Delsarte–Yudin bounds for 10 axes on ℝP³ with the soft-core repulsion 1/(1 + (r/0.7)³)

N = 10 undirected axes in ℝ⁴ act as classical particles. Two at an angle θ have the distance r = sin θ. (As unit quaternions they are orientations of a rigid body, and θ is half the rotation angle.) The energy E sums 1/(1 + (r/0.7)³) over all 45 pairs, and E₀ is its minimum. Particles may coincide.

Bounds, including those on the energy's second difference in N, are rounded outwards (lower ones down, upper ones up). Gaps and the slack on the trial come from the printed bounds.

Write 1/(1 + (r/0.7)³) as f(t), with t = cos²θ. The zonal polynomials of ℝP³ are P₁ = (4t − 1)/3, P₂ = (16t² − 12t + 1)/5, P₃ = (64t³ − 80t² + 24t − 1)/7, P₄ = (256t⁴ − 448t³ + 240t² − 40t + 1)/9, P₅ = (1024t⁵ − 2304t⁴ + 1792t³ − 560t² + 60t − 1)/11, … By the addition theorem, each structure factor S_k = 1 + (1/5) Σ_pairs P_k(t) is a sum of squares. For h = Σ c_k P_k,
E = 50 c₀ − 5 h(1) + Σ_pairs (f − h) + 5 Σ_(k≥1) c_k S_k,
so E₀ ≥ 50 c₀ − 5 h(1) if h ≤ f and c₁, c₂, … ≥ 0. Numerically f = 0.379 + 0.471 P₁ + 0.187 P₂ + 0.0203 P₃ − 0.0221 P₄ − 0.0185 P₅ − 0.00920 P₆ + … The negative P₄ term rules out h = f.

Linear programs find h, and interval arithmetic proves h ≤ f. The dual optimum (uncertified) gives a particle w partners at each contact point t, and its first negative S_k shows the least degree worth trying next.
degree | t (w) with w ≥ 0.01 | f(t) | lower bound | next S_k ≤ −0.002 (k ≤ 20) | seconds
1 | 0.167 (9) | 0.311 | 13.9844 | – | 0.02

The best of 300 descents has, numerically, 2 kinds of site (6 + 4). Its pairs lie at t = 0.029 (×3), 1/9 (×6), 0.172 (×12), 0.195 (×24), where f = 0.2640, 0.2904, 0.3127, 0.3221 (at the unrounded t). Its S_k start 3.2×10⁻⁵, 0.061, 2.2, 0.30, 0.96, 1.5. Its verified energy gives 13.9844 ≤ E₀ ≤ 14.0168. Random positions average 17.059, so the correlation energy (the amount that the upper bound saves) is 3.042. Relative to the correlation energy, the gap is 1.1% at degree 1.

A short certificate is exactly
h = 0.3428 + 0.289 P₁,
with h ≤ f proved on 8 subintervals. It has h(1) = 0.6318 against f(1) = 1, so E₀ ≥ 13.9810. Its slack on the trial is 0.0358. From unrounded values, the S_k supply 0.1% of that. The table shares out the rest, assigning the trial's pairs to the nearest local minimum of f − h.
t | P₁ | f | h | pairs | share of slack
0.166 | −0.112 | 0.3105 | 0.3104 | 45 | 99.9%
1 | 1 | 1.0000 | 0.6318 | 0 | 0%

The same h gives E₀ ≥ 0.1714N² − 0.3159N for every N.
N | lower | upper
8 | 8.4424 | 8.5010
9 | 11.0403 | 11.1085
10 | 13.9810 | 14.0168
11 | 17.264 | 17.420
12 | 20.890 | 21.186
With the best bounds for 10, this puts E₀(11) − 2E₀(10) + E₀(9) between 0.27 and 0.56.